Raising a lower bound for paired electrons, a few operators at a time: the valence electrons of chlorocarbene with its C–Cl bond stretched to 1.95 Å

Chlorocarbene (CHCl, SMILES [CH]Cl), with its C–Cl bond stretched from 1.64 to 1.95 Å. It lies in the xy plane. Bond lengths in Å: C–H 1.11. We keep 12 electrons in 9 localized RHF/6-31G orbitals, and freeze the other 12. Filled in the mean field: 1 = s(Cl), 2 = σ(C–H), 3 = sp(C), 4 = σ(C–Cl), 5 = pz(Cl), 6 = p(Cl). Empty: 7 = σ*(C–Cl), 8 = pz(C), 9 = σ*(C–H).

We keep only the states in which every orbital is empty or holds a pair (seniority zero), so that each orbital is a pseudospin. Let b_p remove the pair from orbital p, and n_p = b_p†b_p. Operators on different orbitals commute, b_p b_p = 0 and b_p b_p† = 1 − n_p. Then H = Σ ε_p n_p + Σ_(p<q) [V_pq n_p n_q + K_pq (b_p†b_q + b_q†b_p)], where ε is the energy of a pair, V the repulsion of two pairs and K the exchange integral. It is defined by these rounded values, in millihartree, and any others are zero.
ε1 = −9542, ε2 = −7997, ε3 = −7657, ε4 = −9523, ε5 = −8567, ε6 = −8585, ε7 = −8337, ε8 = −7773, ε9 = −6197
V12 = 831, V13 = 861, V14 = 1587, V15 = 1821, V16 = 1883, V17 = 1356, V18 = 964, V19 = 817, V23 = 1673, V24 = 1367, V25 = 932, V26 = 898, V27 = 1631, V28 = 1874, V29 = 2219, V34 = 1434, V35 = 971, V36 = 929, V37 = 1754, V38 = 2016, V39 = 1667, V45 = 1617, V46 = 1629, V47 = 1644, V48 = 1539, V49 = 1327, V56 = 1772, V57 = 1404, V58 = 1042, V59 = 912, V67 = 1390, V68 = 1020, V69 = 880, V78 = 1827, V79 = 1589, V89 = 1818
K12 = 1, K13 = 1, K14 = 47, K15 = 100, K16 = 108, K17 = 42, K18 = 8, K19 = 1, K23 = 16, K24 = 15, K25 = 2, K26 = 1, K27 = 28, K28 = 42, K29 = 160, K34 = 22, K35 = 4, K36 = 1, K37 = 55, K38 = 84, K39 = 34, K45 = 30, K46 = 28, K47 = 133, K48 = 14, K49 = 12, K56 = 28, K57 = 14, K58 = 31, K59 = 1, K67 = 14, K68 = 2, K69 = 2, K78 = 26, K79 = 23, K89 = 27

E₀ is the lowest energy of this H for 6 pairs. Leaving out states can only raise the energy, so a lower bound for this H is not one for the whole active space. ⟨H⟩ is linear in the moments, the expectation values of normal-ordered products. As H is real, we can take the state to be real, so that a product and its adjoint have the same moment. Minimizing ⟨H⟩ over all values of the moments that meet a chosen set of necessary conditions is a semidefinite program, and gives a lower bound (the moment or sum-of-squares hierarchy, or bootstrap).

The conditions that we impose are:
- Products of occupations have the moments of some probability distribution over determinants with 6 pairs. Any other moment has the box bounds ±0.5.
- The square O†O has ⟨O†O⟩ ≥ 0 for every real combination O of the operators in a chosen basis, so that their moment matrix ⟨A†B⟩ is positive semidefinite. The basis can hold products of b, b† and n on up to two orbitals. The matrix has a block for each change in the number of pairs: b (with nb), b† (with nb†), b†b (with 1, n and nn), bb and b†b†. A moment enters the program when it first appears in H or in a condition, so a larger basis can bring new unknowns. So we test a candidate on the known part of its matrix, leaving out the operators whose products with it are new moments.

This H is small enough to diagonalize, so we do that first. To make a trial state, we take the main kets of the exact lowest state, and optimize and round their amplitudes. This trial state, which we don't normalize, gives an upper bound. Its kets list the orbitals that hold a pair.
ψ = 200|1 2 3 4 5 6⟩ − 34|1 2 4 5 6 8⟩ − 23|1 2 3 5 6 7⟩ − 18|1 3 4 5 6 9⟩ − 10|1 2 4 5 6 7⟩ − 6|1 3 4 5 6 8⟩ − 5|1 2 3 4 6 8⟩ + 4|1 2 5 6 7 8⟩ − 3|1 3 4 5 6 7⟩ − 3|2 3 4 5 6 7⟩ − 3|1 2 4 5 6 9⟩ + 3|1 4 5 6 8 9⟩ − 2|1 2 3 4 5 7⟩ − 2|1 2 3 4 6 7⟩ + 2|1 3 5 6 7 9⟩ − |1 2 3 5 6 8⟩ + |1 4 5 6 7 8⟩ + |1 4 5 6 7 9⟩
Its energy is U ≈ −31717.772, and its correlation energy, counted from its first ket, is 52. The orbitals hold 2.00, 1.98, 1.94, 1.97, 2.00, 2.00, 0.03, 0.06 and 0.02 electrons. By the gap we mean U minus the lower bound, and by a gain or loss a rise or fall of the lower bound. We also use E₀ to judge our progress and decide when to stop.

We start with these operators in the basis:
Block b†: b1†, b2†, b3†, b4†, b5†, b6†, b7†, b8†, b9†
The bound is then −31775.2.

At each step we look for single operators or small groups that would rule out the current minimizer, and shortlist them, mainly by cheap estimates that use ψ. We try each candidate by solving again, and keep the one that raises the bound most per operator. Those that we show or work through are picked afterwards: the winner, and a sample that favours large gains and violations. Choices are made before rounding, and ties or very near ties are broken arbitrarily. Gains, losses and computed bounds follow from the rounded gaps, so a very small gain or loss shows as zero. Moments, matrix entries, weights and other diagnostics are each rounded from unrounded values, so they can disagree in the last digits, or show as zero when small. Numbers are computed in floating point unless they are called proved. Proved bounds are rounded outwards, and the windows between them come from the printed numbers, as do percentages. By the minimizer we mean the optimal moments, taken near their analytic centre if they aren't unique.

In tables, O combines the new operators, and perhaps some already in the basis, so that its square has a negative average at the minimizer.

Step 1. The gap is 57.4. We try 24 candidates, and show 8.
The off-diagonal moments that lower the minimizer's energy most, relative to ψ, are ⟨b8†b9⟩ = −0.5 (0.00 in ψ; coefficient 54 in ⟨H⟩, counting every term with this moment), ⟨b7†b8⟩ = −0.48 (0.01 in ψ; coefficient 52 in ⟨H⟩), ⟨b7†b9⟩ = −0.5 (0.00 in ψ; coefficient 46 in ⟨H⟩) and ⟨b2†b9⟩ = −0.112 (−0.089 in ψ; coefficient 320 in ⟨H⟩).
add | O | ⟨O†O⟩ | in ψ | gain
n7, b7†b9 | n7 + b7†b9 | −1.0 | 0.03 | 13.8
n8, b8†b9 | n8 + b8†b9 | −1.0 | 0.05 | 14.8
b7, b8, b9 | b7 + b8 + b9 | −2.9 | 0.09 | 42.3
b7, b9 | b7 + b9 | −1.0 | 0.03 | 13.8
n7b9† | n7b9† + 0.4 b7† | −0.24 | 0.17 | 10.7
n7b9†, n9b7† | n7b9† + n9b7† | −1.0 | 0.03 | 13.8
n9b7† | n9b7† + 0.4 b9† | −0.24 | 0.17 | 13.4
n9b8† | n9b8† + 0.4 b9† | −0.24 | 0.17 | 14.4
We keep n9b8†.

The dual solution is a certificate: it writes ⟨H⟩ as the bound plus nonnegative terms, such as weighted squares. A term's slack is its value in ψ, so the slacks add up to the gap and show where the bound, or ψ, falls short. In a tight certificate, an operator's square can therefore have a large weight only if the operator nearly annihilates ψ. A certificate's split into squares isn't unique, so squares that we quote in different places can come from different splits.

Step 2. The gap is 43.0. We try 24 candidates, and show 6.
Terms with most slack, taking at most one from each block: 29(0.5 + ⟨b7†b9⟩) has 14; 27(0.5 + ⟨b7†b8⟩) has 14.
Off the diagonal, the energy is lowered most by ⟨b7†b8⟩ = −0.5 (0.01 in ψ; coefficient 52 in ⟨H⟩), ⟨b7†b9⟩ = −0.5 (0.00 in ψ; coefficient 46 in ⟨H⟩), ⟨b2†b9⟩ = −0.13 (−0.09 in ψ; coefficient 320 in ⟨H⟩) and ⟨b8†b9⟩ = −0.026 (0.005 in ψ; coefficient 54 in ⟨H⟩).
The minimizer has ⟨b7†b9⟩ = −0.5 (0.00 in ψ; coefficient 46 in ⟨H⟩), ⟨n7⟩ = 0.00 and ⟨n9⟩ = 0.00. For O = b7 + b9,
⟨O†O⟩ = ⟨n7⟩ + ⟨n9⟩ + 2⟨b7†b9⟩ = 0.00 + 0.00 − 1.00 = −1.00, against 0.03 in ψ.
Adding b7 and b9 would constrain ⟨b7†b9⟩, whose box-bound term has slack 14.3. They gain 14.3.
Other candidates:
add | O | ⟨O†O⟩ | in ψ | gain
n7, b7†b9 | n7 + b7†b9 | −1.0 | 0.03 | 14.3
b9†b7, n9 | b9†b7 + n9 | −1.0 | 0.03 | 14.3
n7b8† | n7b8† + 0.4 b7† | −0.24 | 0.18 | 11.3
n7b9† | n7b9† + 0.4 b7† | −0.24 | 0.17 | 11.7
n9b7† | n9b7† + 0.4 b9† | −0.24 | 0.17 | 13.2
We keep n9b7†. The new certificate has n9b7† in the square of n9b7† + 0.05 b9†, with weight 293, and its cross terms with n9b7† supply 29 of the coefficient 46 of ⟨b7†b9⟩ in ⟨H⟩.

Step 3. The gap is 29.75. We try 25 candidates, and show 8.
Terms with most slack: 27(0.5 + ⟨b7†b8⟩) has 14; the square of b2† + 0.59 b3† + 0.4 n9b8† + 0.35 n9b7† + … with weight 392 has 8.
Off the diagonal, the energy is lowered most by ⟨b7†b8⟩ = −0.5 (0.01 in ψ; coefficient 52 in ⟨H⟩), ⟨b2†b9⟩ = −0.14 (−0.09 in ψ; coefficient 320 in ⟨H⟩), ⟨b8†b9⟩ = −0.05 (0.00 in ψ; coefficient 54 in ⟨H⟩) and ⟨b3†b9⟩ = −0.05 (−0.01 in ψ; coefficient 68 in ⟨H⟩).
The minimizer has ⟨b7†b8⟩ = −0.5 (0.01 in ψ; coefficient 52 in ⟨H⟩), ⟨n7⟩ = 0.00 and ⟨n8⟩ = 0.06. For O = b7 + 0.9 b8,
⟨O†O⟩ = ⟨n7⟩ + 0.81⟨n8⟩ + 1.8⟨b7†b8⟩ = 0.00 + 0.05 − 0.90 = −0.85, against 0.057 in ψ.
Adding b7 and b8 would constrain ⟨b7†b8⟩, whose box-bound term has slack 14.0. They gain 13.26.
Other candidates:
add | O | ⟨O†O⟩ | in ψ | gain
1, b8†b7, n8 | b8†b7 + 0.8 n8 + 0.3 | −0.95 | 0.16 | 13.41
n7, b7†b8 | n7 + 0.9 b7†b8 | −0.85 | 0.056 | 13.30
b9†b7, b9†b8 | b9†b7 + 0.9 b9†b8 | −0.86 | 0.056 | 13.32
n7b4† | n7b4† + 0.1 b7† | −0.014 | 0.0002 | 0.40
n7b8† | n7b8† + 0.4 b7† | −0.24 | 0.18 | 11.57
n7b8†, n8b7† | n7b8† + 0.9 n8b7† | −0.85 | 0.056 | 13.70
n7b9† | n7b9† + n9b7† | −0.094 | 0.028 | 1.03
We keep n7b8†. The new certificate has n7b8† in the square of n9b7† − 0.81 n7b8† − 0.58 n9b8† − 0.11 b7†, with weight 160, and its cross terms with n7b8† supply 27 of the coefficient 52 of ⟨b7†b8⟩ in ⟨H⟩.

If a square averages to −v at the minimizer, forcing it up to zero should raise the bound by about kv²/2, where k is its stiffness. A new operator often gains more than that, since it allows other squares too. One extra solve gives the stiffness of every square: 1/k = gᵀ(∇²Φ)⁻¹g, where g is the gradient of that average with respect to the independent moments, and Φ = −μ Σ log det is the interior-point solver's barrier, summed over the blocks and scalar inequalities, at the central path's point with μ = gap/200. These estimates can be a poor guide, so we leave them out at steps where box bounds account for much of the gap, and out of a step's table, or its set of worked examples, if that has an estimate far above the gap.

Step 4. The gap is 18.18. We try 26 candidates, and show 9.
Terms with most slack: the square of b2† + 0.7 b3† + 0.59 n9b8† + 0.32 b4† + … with weight 311 has 8.7.
Off the diagonal, the energy is lowered most by ⟨b2†b9⟩ = −0.14 (−0.09 in ψ; coefficient 320 in ⟨H⟩), ⟨b7†b8⟩ = −0.13 (0.01 in ψ; coefficient 52 in ⟨H⟩), ⟨b3†b7⟩ = −0.08 (−0.05 in ψ; coefficient 110 in ⟨H⟩) and ⟨b4†b7⟩ = −0.124 (−0.113 in ψ; coefficient 266 in ⟨H⟩).
The minimizer has ⟨b7†b8⟩ = −0.13 (0.01 in ψ; coefficient 52 in ⟨H⟩). For A = b9†b7, B = b9†b8 and C = b9†b3,
⟨A†A⟩ = ⟨n7⟩ − ⟨n7n9⟩ = 0.02
⟨A†B⟩ = ⟨b7†b8⟩ − ⟨n9b7†b8⟩ = −0.13, ⟨B†B⟩ = ⟨n8⟩ − ⟨n8n9⟩ = 0.06
⟨A†C⟩ = ⟨b3†b7⟩ − ⟨n9b3†b7⟩ = −0.09, ⟨B†C⟩ = ⟨b3†b8⟩ − ⟨n9b3†b8⟩ = −0.15, ⟨C†C⟩ = ⟨n3⟩ − ⟨n3n9⟩ = 0.96
So O = A + 0.9B + 0.2C has ⟨O†O⟩ = −0.22, against 0.017 in ψ.
Adding b9†b3, b9†b7 and b9†b8 would give the enlarged matrix the lowest eigenvalue −0.12, whose eigenvector's square has stiffness 1200, which suggests a gain of 8.6. They gain 2.96.
Other candidates:
add | lowest eigenvector of the enlarged matrix | eigenvalue −v | eigenvector's square in ψ | k | kv²/2 | gain
b7†b3, n7, b7†b8 | 0.7 n7 + 0.7 b7†b8 + 0.2 b7†b3 | −0.12 | 0.009 | 1100 | 7.9 | 2.94
b8†b7, n8 | 0.8 b8†b7 + 0.6 n8 | −0.090 | 0.031 | 1000 | 4.1 | 1.97
b3, b7, b8 | 0.7 b7 + 0.7 b8 + 0.1 b3 | −0.11 | 0.009 | 1100 | 6.7 | 2.88
n7b2† | 0.7 n7b2† − 0.6 n9b7† − 0.2 n7b8† + 0.1 b2† + … | −0.0050 | 0.0055 | 54000 | 0.68 | 0.60
n9b2† | 0.8 n9b2† + 0.5 b2† + 0.2 b9† + … | −0.028 | 0.0040 | 10000 | 3.9 | 3.93
n7b3† | 0.9 n7b3† + 0.4 b3† − 0.2 n9b7† + 0.1 b7† + … | −0.011 | 0.0029 | 11000 | 0.67 | 0.82
n8b7† | 0.8 n7b8† + 0.6 n8b7† + 0.07 b8† + 0.06 b7† + … | −0.10 | 0.045 | 740 | 3.7 | 2.13
n8b9† | 0.9 n9b8† + 0.4 n8b9† + 0.2 n7b8† + … | −0.016 | 0.017 | 2700 | 0.35 | 0.52
We keep n9b2†. To see why n9b2† and b9† go together, note that n9b2†|1 3 4 5 6 9⟩ = b9†|1 2 3 4 5 6⟩. These kets have amplitudes −18 and 200 in ψ, so they cancel in n9b2† + 0.09 b9†. Its square averages to 0.000021 in ψ, against 0.0080 for n9b2† alone. The new certificate has n9b2† in the square of n9b2† − 0.43 b2† + 0.06 b9† + 0.03 n9b8† + …, with weight 2621, and its cross terms with n9b2† supply all of the coefficient 320 of ⟨b2†b9⟩ in ⟨H⟩.

Step 5. The gap is 14.25. We try 29 candidates, and show 9.
(a) The minimizer has ⟨b7†b8⟩ = −0.12 (0.01 in ψ; coefficient 52 in ⟨H⟩), ⟨b7†b9⟩ = −0.08 (0.00 in ψ; coefficient 46 in ⟨H⟩), ⟨b8†b9⟩ = −0.09 (0.00 in ψ; coefficient 54 in ⟨H⟩), ⟨n7⟩ = 0.02, ⟨n8⟩ = 0.04, ⟨n9⟩ = 0.01, ⟨n7n9⟩ = 0, ⟨n8n9⟩ = 0 and ⟨n9b7†b8⟩ = 0.00. For O = b9†b7 + 0.9 b9†b8 + 0.9 n9,
⟨O†O⟩ = [⟨n7⟩ − ⟨n7n9⟩] + 0.81[⟨n8⟩ − ⟨n8n9⟩] + 0.81⟨n9⟩ + 1.8[⟨b7†b8⟩ − ⟨n9b7†b8⟩] + 1.8⟨b7†b9⟩ + 1.62⟨b8†b9⟩ = 0.02 + 0.03 + 0.01 − 0.22 − 0.14 − 0.15 = −0.45, against 0.075 in ψ.
Adding b9†b7, b9†b8 and n9 would give eigenvalue −0.17 and stiffness 1200, so we expect 17, except that a gain can't exceed the gap. They gain 6.14.
(b) The minimizer has ⟨n7n8⟩ = 0. For O = n7b8† + 0.9 n8b7†,
⟨O†O⟩ = [⟨n7⟩ − ⟨n7n8⟩] + 0.81[⟨n8⟩ − ⟨n7n8⟩] + 1.8⟨b7†b8⟩ = 0.020 + 0.032 − 0.216 = −0.164, against 0.056 in ψ.
Adding n8b7† would bring in 8 new moments, and give eigenvalue −0.10 and stiffness 610, so we expect 3.1. It gains 1.91.
(c) For O = n7b9† + n9b7†,
⟨O†O⟩ = [⟨n7⟩ − ⟨n7n9⟩] + [⟨n9⟩ − ⟨n7n9⟩] + 2⟨b7†b9⟩ = 0.020 + 0.010 − 0.160 = −0.130, against 0.028 in ψ.
Adding n7b9† would bring in 6 new moments, and give eigenvalue −0.086 and stiffness 560, so we expect 2.1. It gains 1.31.
Gains from other candidates: b7†b3, n7 and b7†b8 → 2.57; n7, b7†b8 and b7†b9 → 4.10; b9†b7 and b9†b8 → 1.82; b7, b8 and b9 → 6.07; n8b2† → 0.63; n7b3† → 0.80.
We keep b9†b7, b9†b8 and n9. The new certificate has b9†b8 in the square of n9 + 0.83 b9†b7 + 0.56 b9†b8, with weight 29, and its cross terms with b9†b8 supply 27 of the coefficient 52 of ⟨b7†b8⟩ in ⟨H⟩.

Step 6. The gap is 8.11. We try 31 candidates, and show 7.
Terms with most slack: the square of b3† + 0.38 b4† + 0.19 b8† + 0.19 b2† + … with weight 426 has 3.9; the square of b9†b7 + 0.83 n9 + 0.53 b9†b8 with weight 30 has 1.4; 393⟨n1n2n4n5n6n7⟩ has 0.9.
Off the diagonal, the energy is lowered most by ⟨b3†b7⟩ = −0.11 (−0.05 in ψ; coefficient 110 in ⟨H⟩), ⟨b3†b9⟩ = −0.07 (−0.01 in ψ; coefficient 68 in ⟨H⟩), ⟨b4†b7⟩ = −0.124 (−0.113 in ψ; coefficient 266 in ⟨H⟩) and ⟨b2†b9⟩ = −0.095 (−0.089 in ψ; coefficient 320 in ⟨H⟩).
The minimizer has ⟨b3†b7⟩ = −0.11 (−0.05 in ψ; coefficient 110 in ⟨H⟩) and ⟨b7†b8⟩ = −0.012 (0.009 in ψ; coefficient 52 in ⟨H⟩). For A = b9†b7, B = b9†b8 and C = b9†b3,
⟨A†A⟩ = ⟨n7⟩ − ⟨n7n9⟩ = 0.002
⟨A†B⟩ = ⟨b7†b8⟩ − ⟨n9b7†b8⟩ = −0.010, ⟨B†B⟩ = ⟨n8⟩ − ⟨n8n9⟩ = 0.05
⟨A†C⟩ = ⟨b3†b7⟩ − ⟨n9b3†b7⟩ = −0.11, ⟨B†C⟩ = ⟨b3†b8⟩ − ⟨n9b3†b8⟩ = −0.17, ⟨C†C⟩ = ⟨n3⟩ − ⟨n3n9⟩ = 0.95
So O = A + 0.5B + 0.2C has ⟨O†O⟩ = −0.036, against 0.019 in ψ.
Adding b9†b3 would give eigenvalue −0.037 and stiffness 6000, so we expect 4.1. It gains 1.96.
Other candidates:
add | eigenvector | −v | in ψ | k | kv²/2 | gain
1, b4†b7 | b4†b7 + 0.1 + … | −0.015 | 0.0003 | 7400 | 0.83 | 0.33
b2†b3 | 0.9 b2†b3 − 0.5 n9 | −0.0012 | 0.0075 | 25000 | 0.02 | 0.05
b3, b4, b7 | b7 + 0.1 b4 + 0.1 b3 | −0.025 | 0.0044 | 5300 | 1.7 | 1.71
n7b4† | 0.8 n7b4† + 0.5 b4† + 0.2 b7† + … | −0.023 | 0.0001 | 3000 | 0.79 | 0.33
n8b7† | 0.9 n7b8† + 0.3 n9b8† + 0.2 n8b7† + 0.1 n9b7† + … | −0.0015 | 0.019 | 13000 | 0.01 | 0.03
n7b9† | 0.7 n7b9† − 0.5 n9b8† − 0.5 n7b8† − 0.1 n9b7† + … | −0.031 | 0.014 | 24 | 0.01 | 0.01
We keep b9†b3. Note that b9†b8|1 2 4 5 6 8⟩ = b9†b3|1 2 3 4 5 6⟩. These kets have amplitudes −34 and 200 in ψ, so they cancel in b9†b8 + 0.17 b9†b3. Its square averages to 0.0015 in ψ, against 0.029 for b9†b8 alone. The new certificate has b9†b3 in the square of b9†b7 + 0.77 n9 + 0.63 b9†b8 + 0.25 b9†b3, with weight 31, and its cross terms with b9†b3 supply 12 of the coefficient 68 of ⟨b3†b9⟩ in ⟨H⟩.

Step 7. The gap is 6.15. We try 29 candidates, and show 7.
Slack in each block or other part of the certificate, leaving out any that rounds to zero: determinants 1.8, b†b 1.2, b† 3.2.
The minimizer has ⟨n5n7⟩ = 0.009 (0.016 in ψ). For A = b5†b7† and B = b7†b8†,
⟨A†A⟩ = 1 − ⟨n5⟩ − ⟨n7⟩ + ⟨n5n7⟩ = 0
⟨A†B⟩ = ⟨b5†b8⟩ − ⟨n7b5†b8⟩ = −0.033, ⟨B†B⟩ = 1 − ⟨n7⟩ − ⟨n8⟩ + ⟨n7n8⟩ = 0.95
So O = A + 0.03B has ⟨O†O⟩ = −0.0011, against 0.00003 in ψ.
Adding b5†b7† and b7†b8† would give eigenvalue −0.0011 and stiffness 420000, so we expect 0.25. They gain 0.21.
Other candidates:
add | eigenvector | −v | in ψ | k | kv²/2 | gain
b9†b2 | 0.8 n9 + 0.5 b9†b8 + 0.2 b9†b7 + 0.1 b9†b2 + … | −0.010 | 0.0028 | 37000 | 1.9 | 1.63
b9†b4 | 0.9 b9†b7 − 0.2 n9 − 0.2 b9†b8 + 0.1 b9†b4 | −0.011 | 0.0007 | 14000 | 0.85 | 0.28
b3, b4, b7 | b7 + 0.1 b4 + 0.1 b3 | −0.015 | 0.0031 | 17000 | 1.9 | 1.35
n7b4† | 0.8 n7b4† + 0.5 b4† + 0.2 b7† + … | −0.011 | 0.0002 | 4300 | 0.26 | 0.18
n7b5† | 0.9 b5† − 0.5 n7b5† + 0.03 b8† + … | −0.00069 | 0.000074 | 1100000 | 0.26 | 0.21
b2b9, b3b9 | 0.7 b2b9 − 0.7 b3b9 | −0.0053 | 0.0026 | 41000 | 0.58 | 1.32
We keep b9†b2. Note that n9|1 3 4 5 6 9⟩ = b9†b2|1 2 3 4 5 6⟩. These kets have amplitudes −18 and 200 in ψ, so they cancel in n9 + 0.09 b9†b2. Its square averages to 0.00022 in ψ, against 0.0082 for n9 alone. The new certificate has b9†b2 in the square of n9 + 0.1 b9†b2 + 0.03 b9†b7 + …, with weight 1115, and its cross terms with b9†b2 supply 215 of the coefficient 320 of ⟨b2†b9⟩ in ⟨H⟩.

Step 8. The gap is 4.52. We try 30 candidates, and show 7.
The minimizer has ⟨n7b8†b9⟩ = −0.020 (0.000 in ψ; coefficient 0 in ⟨H⟩), ⟨n7n8⟩ = 0.010 (0.000 in ψ), ⟨n7⟩ = 0.012 and ⟨n7n9⟩ = 0.000. For O = b8†b7 + 0.8 b9†b7,
⟨O†O⟩ = [⟨n7⟩ − ⟨n7n8⟩] + 0.64[⟨n7⟩ − ⟨n7n9⟩] + 1.6⟨n7b8†b9⟩ = 0.002 + 0.008 − 0.032 = −0.022, against 0.026 in ψ.
Adding b8†b7 would bring in the new moments ⟨b2†b8†b7b9⟩ and ⟨b3†b8†b7b9⟩, and give eigenvalue −0.016 and stiffness 36, so we expect less than 0.01. It gains 0.00. The new minimizer satisfies this square mainly by moving ⟨n7b8†b9⟩ from −0.020 to −0.002.
Other candidates:
add | eigenvector | −v | in ψ | k | kv²/2 | gain
b9†b4 | 0.9 b9†b7 − 0.3 b9†b8 + 0.1 b9†b4 + 0.04 n9 + … | −0.0078 | 0.00052 | 11000 | 0.33 | 0.32
b3, b4, b7 | b7 + 0.1 b4 + 0.1 b3 | −0.013 | 0.0032 | 15000 | 1.3 | 1.50
n9b3† | 0.8 b3† − 0.5 n9b3† + 0.1 b8† + 0.08 b7† + … | −0.0051 | 0.0020 | 54000 | 0.70 | 0.29
n7b4† | 0.8 n7b4† + 0.5 b4† + 0.2 b7† − 0.03 n7b8† + … | −0.0082 | 0.00018 | 4200 | 0.14 | 0.09
n8b7† | 0.9 n7b8† − 0.4 n8b7† + 0.3 n9b7† − 0.03 n9b8† + … | −0.0049 | 0.011 | 12000 | 0.14 | 0.17
n7b9† | 0.6 n7b9† + 0.5 n9b8† + 0.5 n7b8† + … | −0.022 | 0.014 | 17 | <0.01 | 0.00
We keep b3, b4 and b7. Note that b7|1 2 3 5 6 7⟩ = b4|1 2 3 4 5 6⟩. These kets have amplitudes −23 and 200 in ψ, so they cancel in b7 + 0.12 b4. Its square averages to 0.0031 in ψ, against 0.016 for b7 alone. The new certificate has b4 in the square of b7 + 0.12 b4 + 0.07 b3, with weight 314, and its cross terms with b4 supply 76 of the coefficient 266 of ⟨b4†b7⟩ in ⟨H⟩.

Step 9. The gap is 3.02. We try 29 candidates, and show 11.
(a) The minimizer has ⟨n3n7⟩ = 0.003 (0.013 in ψ). For A = b3†b7† and B = b7†b8†,
⟨A†A⟩ = 1 − ⟨n3⟩ − ⟨n7⟩ + ⟨n3n7⟩ = 0.017
⟨A†B⟩ = ⟨b3†b8⟩ − ⟨n7b3†b8⟩ = −0.166, ⟨B†B⟩ = 1 − ⟨n7⟩ − ⟨n8⟩ + ⟨n7n8⟩ = 0.96
So O = A + 0.2B has ⟨O†O⟩ = −0.011, against 0.0011 in ψ.
Adding b3†b7† and b7†b8† would give eigenvalue −0.011 and stiffness 12000, so we expect 0.73. They gain 0.29.
(b) The minimizer has ⟨b5†b8⟩ = −0.051 (−0.024 in ψ; coefficient 62 in ⟨H⟩), ⟨n7⟩ = 0.0187 (0.0160 in ψ), ⟨n5⟩ = 0.9971, ⟨n8⟩ = 0.03, ⟨n5n7⟩ = 0.0158 and ⟨n7b5†b8⟩ = 0.000. For O = b5† − 0.6 n7b5† + 0.05 b8†,
⟨O†O⟩ = [1 − ⟨n5⟩] + 0.36[⟨n7⟩ − ⟨n5n7⟩] + 0.0025[1 − ⟨n8⟩] − 1.2[⟨n7⟩ − ⟨n5n7⟩] + 0.1⟨b5†b8⟩ − 0.06⟨n7b5†b8⟩ = 0.0029 + 0.0010 + 0.0024 − 0.0035 − 0.0051 + 0.0000 = −0.0023, against 0.00067 in ψ.
Adding n7b5† would bring in 8 new moments, and give eigenvalue −0.0017 and stiffness 410000, so we expect 0.59. It gains 0.78.
Gains from other candidates: b7†b3, n7 and b7†b8 → 0.37; b7†b3 and b7†b8 → 0.33; b8 → 0.21; b8 and n7b8 → 0.46; n9b7 → 0.05; n9b8 → 0.12; n9b1† → 0.00; n7b3† → 0.29; n9b5† → 0.03.
We keep n7b5†.

Step 10. The gap is 2.241. We try 29 candidates, and show 8.
Slack by part: determinants 0.22, b†b 0.21, b 0.37, b† 1.44.
Terms with most slack: the square of b1† + 0.86 b4† + 0.74 b2† + 0.69 b5† + … with weight 129 has 0.8; the square of b7 + 0.12 b4 + 0.06 b3 with weight 401 has 0.37.
Off the diagonal, the energy is lowered most by ⟨b4†b7⟩ = −0.120 (−0.113 in ψ; coefficient 266 in ⟨H⟩), ⟨b3†b7⟩ = −0.058 (−0.048 in ψ; coefficient 110 in ⟨H⟩) and ⟨b2†b9⟩ = −0.0921 (−0.0890 in ψ; coefficient 320 in ⟨H⟩).
add | eigenvector | −v | in ψ | k | kv²/2 | gain
b7†b3, b7†b8 | b7†b8 + 0.2 b7†b3 + 0.2 n9 + … | −0.012 | 0.0016 | 14000 | 1.0 | 0.368
b2, b8, n7b8 | 0.7 b8 + 0.5 b7 − 0.4 n7b8 + 0.2 b3 + … | −0.013 | 0.0011 | 12000 | 1.0 | 0.791
b8 | 0.8 b7 + 0.6 b8 + 0.2 b3 + 0.1 b4 | −0.0072 | 0.0018 | 8400 | 0.22 | 0.187
b8, n7b8 | 0.7 b8 + 0.5 b7 − 0.4 n7b8 + 0.2 b3 + … | −0.012 | 0.0018 | 12000 | 0.86 | 0.549
n9b7 | 0.9 b7 − 0.5 n9b7 + 0.1 b4 + 0.05 b3 | −0.00057 | 0.00071 | 69000 | 0.011 | 0.015
n7b3† | 0.8 b3† − 0.5 n7b3† + 0.1 b8† + … | −0.0076 | 0.00034 | 28000 | 0.81 | 0.264
n8b5† | 0.9 n8b5† + 0.4 b5† − 0.1 n7b5† + 0.06 n7b8† + … | −0.00047 | 0.00016 | 450000 | 0.050 | 0.034
b3†b7†, b7†b8† | b3†b7† + 0.2 b7†b8† | −0.012 | 0.0002 | 11000 | 0.79 | 0.264
We keep b8 and n7b8. Note that b8|1 2 4 5 6 8⟩ = b3|1 2 3 4 5 6⟩. These kets have amplitudes −34 and 200 in ψ, so they cancel in b8 + 0.17 b3. Its square averages to 0.0015 in ψ, against 0.029 for b8 alone. The new certificate has b8 in the square of b8 − 0.81 n7b8 + 0.5 b7 + 0.2 b3 + …, with weight 36, and its cross terms with b8 supply 36 of the coefficient 52 of ⟨b7†b8⟩ in ⟨H⟩.

Step 11. The gap is 1.692. We try 30 candidates, and show 7.
add | eigenvector | −v | in ψ | k | kv²/2 | gain
b9†b4 | 0.9 b9†b7 − 0.2 b9†b8 + 0.2 n9 + 0.1 b9†b4 + … | −0.0079 | 0.00059 | 4100 | 0.13 | 0.094
b2 | 0.8 b7 + 0.6 b8 − 0.3 n7b8 + 0.04 b2 + … | −0.0011 | 0.0011 | 430000 | 0.26 | 0.242
n7b9 | 0.7 n7b9 − 0.5 n7b8 − 0.4 b8 + 0.04 b7 | −0.10 | 0.005 | 2.1 | 0.011 | 0.004
n9b7 | 0.8 b7 − 0.5 n9b7 + 0.1 b4 + 0.05 b3 + … | −0.0052 | 0.00067 | 9900 | 0.13 | 0.030
n9b3† | 0.8 b3† − 0.5 n9b3† + 0.1 b8† − 0.06 n9b8† + … | −0.0015 | 0.00028 | 150000 | 0.17 | 0.092
n7b9† | 0.7 n7b9† − 0.5 n9b8† − 0.5 n7b8† − 0.05 b8† + … | −0.11 | 0.019 | 1.8 | 0.011 | 0.005
b3†b9†, b7†b9†, b8†b9† | b3†b9† + 0.2 b8†b9† + 0.06 b7†b9† | −0.0024 | 0.00037 | 60000 | 0.17 | 0.092
We keep b2.

Step 12. The gap is 1.450. We try 30 candidates, and show 7.
Slack by part: determinants 0.25, b†b 0.08, b 0.35, b† 0.77.
Terms with most slack: the square of b1† + 0.75 b4† + 0.62 b5† + 0.54 b3† + … with weight 330 has 0.44; the square of b7 + 0.12 b4 + 0.11 b8 + 0.08 b3 + … with weight 445 has 0.32.
add | eigenvector | −v | in ψ | k | kv²/2 | gain
b9†b4 | 0.9 b9†b7 − 0.2 b9†b8 + 0.2 n9 + 0.1 b9†b4 + … | −0.0068 | 0.00053 | 3700 | 0.086 | 0.105
b1 | b7 + 0.1 b8 + 0.1 b4 + 0.02 b1 + … | −0.00041 | 0.00056 | 2100000 | 0.18 | 0.149
b9 | 0.7 b9 − 0.7 n7b8 + 0.1 b8 + 0.07 b7 + … | −0.015 | 0.0004 | 6.0 | 0.001 | 0.152
n7b9 | 0.7 n7b9 − 0.7 n7b8 − 0.2 b8 + 0.08 b7 | −0.013 | 0.0016 | 3.5 | <0.001 | 0.000
n9b3† | 0.8 b3† − 0.5 n9b3† + 0.1 b8† − 0.07 n9b8† + … | −0.0015 | 0.00027 | 130000 | 0.15 | 0.085
n9b4† | 0.8 b4† − 0.5 n9b4† + 0.1 b7† + … | −0.0036 | 0.00009 | 8600 | 0.056 | 0.008
b3†b9†, b7†b9†, b8†b9† | b3†b9† + 0.2 b8†b9† + 0.05 b7†b9† | −0.0024 | 0.00035 | 49000 | 0.14 | 0.085
We keep b9. The new certificate has b9 in the square of b7 + 0.18 b9 + 0.16 b8 + 0.12 b4 + …, with weight 400, and its cross terms with b9 supply 17 of the coefficient 24 of ⟨b4†b9⟩ in ⟨H⟩.

Step 13. The gap is 1.298. We try 30 candidates, and show 8.
add | eigenvector | −v | in ψ | k | kv²/2 | gain
1, b2†b3, n2n3 | 0.9 n9 − 0.4 b2†b3 − 0.1 n2n3 + 0.1 + … | −0.00053 | 0.00066 | 520000 | 0.073 | 0.175
b2†b3 | n9 − 0.3 b2†b3 + 0.09 b9†b2 | −0.00022 | 0.00026 | 2500000 | 0.061 | 0.087
b9†b4 | b9†b7 − 0.2 b9†b8 + 0.1 b9†b4 − 0.07 n9 | −0.0038 | 0.00048 | 3700 | 0.027 | 0.052
b1 | b7 + 0.1 b8 + 0.1 b4 + 0.02 b1 + … | −0.00041 | 0.00056 | 2100000 | 0.18 | 0.149
b5 | 0.7 b7 + 0.6 b8 − 0.3 n7b8 + 0.03 b5 + … | −0.00085 | 0.00067 | 450000 | 0.16 | 0.122
b6 | b7 + 0.2 b9 + 0.1 b4 + 0.017 b6 + … | −0.00030 | 0.00065 | 1000000 | 0.045 | 0.072
n9b7 | 0.8 b7 − 0.5 n9b7 + 0.2 b8 + 0.1 b4 + … | −0.0031 | 0.00058 | 9500 | 0.046 | 0.046
n9b3† | 0.8 b3† − 0.5 n9b3† + 0.1 b8† − 0.07 n9b8† + … | −0.0015 | 0.00027 | 120000 | 0.14 | 0.081
We keep b1.

Step 14. The gap is 1.149. We try 30 candidates, and show 7.
add | eigenvector | −v | in ψ | k | kv²/2 | gain
b9†b4 | b9†b7 − 0.2 b9†b8 + 0.1 b9†b4 − 0.07 n9 | −0.0039 | 0.00048 | 3300 | 0.025 | 0.048
b5 | 0.7 b7 + 0.6 b8 − 0.3 n7b8 + 0.03 b5 + … | −0.00093 | 0.00060 | 440000 | 0.19 | 0.145
b6 | b7 + 0.2 b9 + 0.1 b4 + 0.018 b6 + … | −0.00034 | 0.00049 | 860000 | 0.050 | 0.083
n3b2† | 0.7 n9b2† − 0.5 n3b2† − 0.5 b2† + 0.2 b3† | −0.00067 | 0.00057 | 390000 | 0.088 | 0.103
n2b5† | 0.7 n2b5† − 0.5 b2† + 0.5 n9b2† + 0.2 n7b5† + … | −0.00023 | 0.000020 | 320000 | 0.008 | 0.009
n7b3† | 0.9 n7b3† + 0.3 b3† − 0.2 n7b5† − 0.2 b5† + … | −0.00017 | 0.00042 | 72000 | 0.001 | 0.003
b3†b9†, b7†b9†, b8†b9† | b3†b9† + 0.2 b8†b9† + 0.05 b7†b9† | −0.0023 | 0.00035 | 46000 | 0.12 | 0.078
We keep b5.

Step 15. The gap is 1.004. We try 30 candidates, and show 8.
Terms with most slack: the square of b1† + 0.84 b3† + 0.73 b2† + 0.59 b5† + … with weight 220 has 0.25; the square of b7 + 0.18 b9 + 0.16 b8 + 0.15 n7b8 + … with weight 469 has 0.18.
add | eigenvector | −v | in ψ | k | kv²/2 | gain
b2†b3 | n9 − 0.3 b2†b3 + 0.09 b9†b2 | −0.00021 | 0.00025 | 2400000 | 0.053 | 0.085
b9†b4 | b9†b7 − 0.2 b9†b8 + 0.1 b9†b4 − 0.06 n9 + … | −0.0040 | 0.00048 | 2900 | 0.023 | 0.040
b6 | 0.9 b7 + 0.2 b9 + 0.1 n7b8 + 0.021 b6 + … | −0.00043 | 0.00041 | 710000 | 0.066 | 0.143
n9b7 | 0.8 b7 − 0.5 n9b7 + 0.2 b8 + 0.1 b4 + … | −0.0034 | 0.00031 | 7400 | 0.043 | 0.061
n7b3† | 0.9 n7b3† + 0.5 b3† + 0.1 n7b8† + 0.08 b8† + … | −0.0015 | 0.00069 | 93000 | 0.10 | 0.071
n9b3† | 0.8 b3† − 0.5 n9b3† + 0.1 b8† − 0.07 n9b8† + … | −0.0014 | 0.00026 | 120000 | 0.12 | 0.073
b3†b9†, b7†b9†, b8†b9† | b3†b9† + 0.2 b8†b9† + 0.05 b7†b9† | −0.0022 | 0.00034 | 47000 | 0.11 | 0.073
b4†b9†, b7†b9† | b4†b9† + 0.1 b7†b9† | −0.0032 | 0.00005 | 2800 | 0.014 | 0.000
We keep b6.

Step 16. The gap is 0.861. We try 31 candidates, and show 10.
Slack by part: determinants 0.19, b†b 0.10, b 0.26, b† 0.31.
add | eigenvector | −v | in ψ | k | kv²/2 | gain
1, b5†b8 | b5†b8 + 0.07 n9 + 0.03 | −0.00042 | 0.00013 | 520000 | 0.046 | 0.041
b2†b3 | 0.9 n9 − 0.3 b2†b3 + 0.09 b9†b2 | −0.00024 | 0.00028 | 1700000 | 0.049 | 0.086
b9†b4 | b9†b7 − 0.2 b9†b8 + 0.1 b9†b4 − 0.05 n9 + … | −0.0053 | 0.00050 | 2500 | 0.035 | 0.050
n9b7 | 0.8 b7 − 0.5 n9b7 + 0.1 b8 + 0.1 b4 + … | −0.0042 | 0.00024 | 6000 | 0.053 | 0.076
n9b1† | 0.9 b1† − 0.5 n9b1† + … | −0.00019 | 0.000015 | 3000000 | 0.054 | 0.008
n3b2† | 0.7 n9b2† − 0.5 b2† − 0.5 n3b2† + 0.2 b3† | −0.00056 | 0.00051 | 360000 | 0.056 | 0.085
n7b2† | 0.8 b2† − 0.5 n9b2† − 0.4 n7b2† − 0.05 b5† + … | −0.00033 | 0.00084 | 180000 | 0.010 | 0.071
n7b3†, n9b3† | 0.6 b3† + 0.6 n7b3† − 0.5 n9b3† + 0.1 b8† + … | −0.0024 | 0.00054 | 80000 | 0.23 | 0.165
b1†b9†, b7†b9† | b1†b9† + 0.017 b7†b9† | −0.00029 | 0.000014 | 1100000 | 0.046 | 0.008
b3†b9†, b7†b9†, b8†b9† | b3†b9† + 0.2 b8†b9† + 0.05 b7†b9† | −0.0023 | 0.00033 | 43000 | 0.11 | 0.070
We keep b2†b3.

Steps 17 to 22, showing only what we keep:
step | gap | add | O | ⟨O†O⟩ | in ψ | gain
17 | 0.775 | n7b2† | b2† − 0.9 n9b2† − 0.4 n7b2† + 0.03 b8† | −0.00036 | 0.00019 | 0.069
18 | 0.706 | n9b5† | b5† − 0.7 n9b5† + 0.03 b8† | −0.00073 | 0.00014 | 0.050
19 | 0.656 | n9b3† | b3† − 0.6 n9b3† + 0.17 b8† + 0.05 b7† | −0.0020 | 0.00043 | 0.038
20 | 0.618 | n9b2 | b8 + n9b2 − 0.3 b9 + 0.17 b3 + 0.03 b5 | −0.0012 | 0.00052 | 0.041
21 | 0.577 | n9b7 | b7 − 0.7 n9b7 + 0.1 b4 + 0.05 b3 | −0.0030 | 0.0010 | 0.025
22 | 0.552 | n3b2† | n9b2† − 0.4 n3b2† + 0.1 b3† + 0.06 b9† | −0.00015 | 0.000080 | 0.020

With 27 operators added, the bound is −31718.304 and the gap is 0.532. We stop here to keep the program small.

To see which of the first 18 choices still matter, we take each out of the final basis in turn:
operators | gain when added | loss if removed now
n9b8† | 14.4 | 0.046
n9b7† | 13.2 | 0.023
n7b8† | 11.57 | 1.439
n9b2† | 3.93 | 0.321
b9†b7, b9†b8, n9 | 6.14 | 0.000
b9†b3 | 1.96 | 0.000
b9†b2 | 1.63 | 0.000
b3, b4, b7 | 1.50 | 3.42
n7b5† | 0.78 | 0.989
b8, n7b8 | 0.549 | 0.920
b2 | 0.242 | 0.427
b9 | 0.152 | 0.186
b1 | 0.149 | 0.202
b5 | 0.145 | 0.176
b6 | 0.143 | 0.115
b2†b3 | 0.086 | 0.000
n7b2† | 0.069 | 0.026
n9b5† | 0.050 | 0.084

A cheaper search takes the candidate with the highest score per operator at each step, without trying the others. Let −v be the lowest eigenvalue that the candidate's block would have at the minimizer, and s the average in ψ of that eigenvector's square. From the same start, each score picks up to 13 operators, and stops sooner if it finds no candidate that fits. These are its picks, and the gap after each:
By the violation v: n7b9† and n9b7† → 43.6; n8b9† and n9b8† → 28.34; n7b8† and n8b7† → 14.95; n9b2† → 7.99; n7b4† → 7.68; n7b3† → 7.56; n8b3† → 3.47; b3, b7 and b8 → 2.725.
By the relative violation v/(v + s): n7b4† → 57.0; n9b2† → 52.3; n8b5† → 52.3; n8b1† → 52.3; n9b5† → 52.3; n3b5† → 52.2; n9b7† → 39.9; n3b8† → 39.9; n7b9† → 37.7; n9b4† → 37.7; n9b6† → 37.7; n9b1† → 37.7; n8b3† → 37.6.
By their product v²/(v + s): b7, b8 and b9 → 15.09; n9b2† → 8.21; b3 → 6.27; b4 → 4.63; b2 → 3.14; n9b8† → 3.06; n9b7† → 2.835; n9b7 → 2.747; n9b3† → 2.340; n8b5† → 2.335; n3b5† → 1.960.
The search above left 2.241 after 13 operators.

The sum-of-squares certificate for the conditions that we chose, rounded to rational numbers and verified in exact arithmetic, proves E₀ ≥ −31718.305. These are some of its main squares:
weight | operator | slack
1528 | b9 − 0.17 n9b2 + 0.09 b2 + … | 0.07
1104 | n9b2† − 0.77 b2† − 0.06 n3b2† + 0.05 b5† + … | 0.02
618 | b7 + 0.3 n7b8 + 0.12 b4 − 0.1 n9b7 + … | 0.10
487 | n9b3† − 0.56 b3† + 0.19 n9b8† − 0.1 b8† + … | 0.06
483 | b4† + 0.12 b7† + 0.05 b6† + 0.05 n7b5† + … | 0.05
197 | b8 − 0.3 n7b8 + 0.2 n9b2 + 0.17 b3 + … | 0.06

With the trial state, we have proved −31718.305 ≤ E₀ ≤ −31717.771, a window of 0.534, or 1.0% of ψ's correlation energy. Our earlier diagonalization gave E₀ ≈ −31718.017, so the lower bound is off by 0.288 and the upper by 0.246.